Whole electrons as constraints: triplet CN⁺ as its bond stretches, (8e, 8o)

The bond length is set to r = 1.23, 2.5, 3.1 and 3.9 Å. At each point H is the Coulomb Hamiltonian of 8 electrons in the 8 active orbitals of a ³A₂ CASSCF/cc-pVDZ solution, with 2 inner orbitals (2 a₁) kept full. The orbitals are instead those of ³B₂ at 1.23 Å. This finite model is defined by its integrals in double precision, and its lower bounds say nothing about the continuum.

The active orbitals are rotated to diagonalize their Löwdin population on one side of the bond, A (C), assigned to A if that exceeds ½, and made natural within each side. At 3.9 Å, A has orbitals 1, 2, 3 and 4 of these (C2v labels):
1 (a₁): C 2sσ
2 (a₁): C 2pσ
3 (b₁): C 2pπ
4 (b₂): C 2pπ
5 (a₁): N 2sσ
6 (b₁): N 2pπ
7 (b₂): N 2pπ
8 (a₁): N 2pσ

E(r) is H's lowest triplet eigenvalue, in millihartree (mEh) from −91.879 hartree, and the stretching energy is E(3.9 Å) − E(1.23 Å). Do the density-matrix lower bounds share out fractions of an electron, and what does it buy to forbid that?

Energy bounds are rounded outwards (lower ones down, upper ones up). The gaps and percentages that follow come from the printed numbers.

⟨H⟩ is linear in the one- and two-electron density matrices (the moments), so its minimum under conditions that every state obeys is a lower bound, here certified in interval arithmetic. The minimizing moments are called the optimum. With annihilators a, occupations n = a†a and their total N, ⟨B†B⟩ ≥ 0 for any linear combination B of monomials aa (D), a†a† (Q) or a†a (G). For aaa (T1) or a†aa (T2), the three-electron terms cancel in ⟨B†B + BB†⟩ ≥ 0. With S_z = S = 1, the sum rules are ⟨X(N↑ − 5)⟩ = ⟨X(N↓ − 3)⟩ = ⟨XS₊⟩ = 0 for X = 1 or a†a.

A count K, meaning a sum of occupations with integer coefficients, has integer eigenvalues, so ⟨(K − j)(K − j − 1)⟩ ≥ 0 for every whole j. This cut is linear in the moments. It says that if ⟨K⟩ has the fractional part f, then K's variance is at least f(1 − f), where G only asks for 0.

Full CI gives a numerically exact trial state Ψ, and a stretching energy of 162.68 mEh. Each lower bound below is followed by its gap to the trial energy, as a share of that. N_A counts the active electrons on A, and is listed by its mean and variance (rounded and uncertified). A ! marks a variance that no state could have.
r | E ≤ | N_A in Ψ | E ≥ by DQG | its N_A | E ≥ by DQG+T1+T2 | its N_A
1.23 Å | −0.21 | 3.436, 0.717 | −35.7 (22%) | 3.463, 0.645 | −2.97 (1.7%) | 3.442, 0.704
2.5 Å | 152.72 | 3.068, 0.089 | 120.7 (20%) | 3.223, 0.072 ! | 145.54 (4.4%) | 3.164, 0.077 !
3.1 Å | 159.76 | 3.013, 0.015 | 124.8 (21%) | 3.227, 0.011 ! | 149.18 (6.5%) | 3.175, 0.016 !
3.9 Å | 162.47 | 3.001, 0.001 | 121.6 (25%) | 3.245, 0.001 ! | 147.15 (9.4%) | 3.206, 0.005 !
So at 3.9 Å, DQG and DQG+T1+T2 share the charge between the sides as no state or mixture of states could.

At 3.9 Å, Ψ has the leading weights |21002111⟩ 0.952, |01202111⟩ 0.023, |01022111⟩ 0.023, |22002110⟩ 0.00099 (digits are occupations), and the mean occupations 1.91, 1.00, 0.05, 0.05, 2.00, 1.00, 1.00, 1.00. The DQG optimum has 1.83, 0.84, 0.29, 0.29, 1.98, 0.90, 0.90, 0.97. A search over coefficients 0 and ±1 now adds, at first one at a time, cuts that are violated by over 0.001 (n with no arrow counts both spins). Each line describes the optimum under the cuts above it, only the first few are shown, and a sum marked ≈ was taken before rounding. From DQG, each line's cut is the best of up to six tried, except an opening one for N_A.

From DQG, where E ≥ 121.6:
K = N_A = n₁ + n₂ + n₃ + n₄ has the mean 1.833 + 0.839 + 0.287 + 0.287 ≈ 3.245 and, from its terms' variances and covariances, the variance 0.301 + 0.142 + 0.261 + 0.261 + 2(−0.032 − 0.140 − 0.140 − 0.052 − 0.052 − 0.066) ≈ 0.001, below 0.245×0.755 = 0.185 (in Ψ, 3.001 and 0.001). Imposing ⟨(K − 3)(K − 4)⟩ ≥ 0 gives E ≥ 149.32, with 68% of the gap closed.
K = n₁↓ + n₂↑ + n₃↑ + n₄↑ + n₆↑ + n₇↑ − n₁↑ − n₂↓ − n₃↓ − n₄↓ − n₈↓ has the mean 1.311 and the variance 0.118, below 0.311×0.689 = 0.214 (in Ψ, 1.251 and 0.188). Imposing ⟨(K − 1)(K − 2)⟩ ≥ 0 gives E ≥ 149.76, with 69% of the gap closed so far.
K = n₁ + n₃ + n₄ − n₆ − n₇ − n₈ has the mean −0.699 and the variance 0.162, below 0.301×0.699 = 0.210 (in Ψ, −0.999 and 0.001). Imposing ⟨K(K + 1)⟩ ≥ 0 gives E ≥ 149.91, with 69% of the gap closed so far.

From DQG+T1+T2, where E ≥ 147.15:
K = N_A = n₁ + n₂ + n₃ + n₄ has the mean 3.206 and the variance 0.005, below 0.206×0.794 = 0.164 (in Ψ, 3.001 and 0.001). Imposing ⟨(K − 3)(K − 4)⟩ ≥ 0 gives E ≥ 160.24, with 85% of the gap closed.

At 2.5 Å, the orbitals are 1 [C 2sσ, a₁], 2 [C 2pσ, a₁], 3 [C 2pπ, b₁], 4 [C 2pπ, b₂], 5 [N 2sσ, a₁], 6 [N 2pπ, b₁], 7 [N 2pπ, b₂] and 8 [N 2pσ, a₁], with the first 4 on A. Ψ has the leading weights |21002111⟩ 0.858, |22002110⟩ 0.063, |01202111⟩ 0.021, |01022111⟩ 0.021, and the mean occupations 1.90, 1.06, 0.05, 0.05, 1.99, 0.99, 0.99, 0.95. The DQG optimum has 1.81, 0.81, 0.30, 0.30, 1.97, 0.95, 0.95, 0.90.

From DQG, where E ≥ 120.7:
K = N_A = n₁ + n₂ + n₃ + n₄ has the mean 1.814 + 0.810 + 0.299 + 0.299 ≈ 3.223 and, from its terms' variances and covariances, the variance 0.321 + 0.230 + 0.270 + 0.270 + 2(−0.004 − 0.161 − 0.161 − 0.080 − 0.080 − 0.023) ≈ 0.072, below 0.223×0.777 = 0.173 (in Ψ, 3.068 and 0.089). Imposing ⟨(K − 3)(K − 4)⟩ ≥ 0 gives E ≥ 127.8, with 22% of the gap closed.
K = n₁ + n₃ + n₄ has the mean 2.306 and the variance 0.165, below 0.306×0.694 = 0.212 (in Ψ, 2.012 and 0.017). Imposing ⟨(K − 2)(K − 3)⟩ ≥ 0 gives E ≥ 128.3, with 24% of the gap closed so far.
K = n₁↑ + n₂↑ + n₈↑ − n₁↓ − n₆↓ − n₇↓ has the mean 0.870 and the variance 0.068, below 0.870×0.130 = 0.113 (in Ψ, 1.004 and 0.007). Imposing ⟨K(K − 1)⟩ ≥ 0 gives E ≥ 128.5, with 24% of the gap closed so far.
K = n₁↓ + n₈↓ − n₁↑ has the mean 0.190 and the variance 0.137, below 0.190×0.810 = 0.154 (in Ψ, 0.167 and 0.141). Imposing ⟨K(K − 1)⟩ ≥ 0 gives E ≥ 128.6, with 25% of the gap closed so far.

From DQG+T1+T2, where E ≥ 145.54:
K = N_A = n₁ + n₂ + n₃ + n₄ has the mean 3.164 and the variance 0.077, below 0.164×0.836 = 0.137 (in Ψ, 3.068 and 0.089). Imposing ⟨(K − 3)(K − 4)⟩ ≥ 0 gives E ≥ 147.39, with 26% of the gap closed.
K = n₅↓ + n₆ + n₇ has the mean 2.9535 and the variance 0.0385, below 0.9535×0.0465 = 0.0443 (in Ψ, 2.9846 and 0.0154). Imposing ⟨(K − 2)(K − 3)⟩ ≥ 0 gives E ≥ 147.50, with 27% of the gap closed so far.

The lower bounds after up to 106 such cuts each (at most 12 a round), with the share of each gap that the cut for N_A alone closes, and that all of them close (– if the search found none violated by over 0.001 at the start, or there was no gap):
r | DQG and cuts | N_A alone | all cuts | DQG+T1+T2 and cuts | N_A alone | all cuts
1.23 Å | −35.4 (22%) | – | 0.8% | −2.97 (1.7%) | – | –
2.5 Å | 128.9 (15%) | 22% (E ≥ 127.8) | 26% | 147.55 (3.2%) | 26% (E ≥ 147.39) | 28%
3.1 Å | 145.52 (8.8%) | 57% (E ≥ 144.56) | 59% | 156.96 (1.7%) | 73% (E ≥ 156.90) | 74%
3.9 Å | 150.39 (7.4%) | 68% (E ≥ 149.32) | 70% | 160.24 (1.4%) | 85% (E ≥ 160.24) | 85%

At 3.9 Å, DQG with cuts (36 s, the whole search included) is tighter than DQG+T1+T2 without (10 s). In this orbital space the stretching energy is at least 121.6 − (−0.21) = 121.81 mEh by DQG, and at least 160.24 − (−0.21) = 160.45 by DQG+T1+T2 and cuts.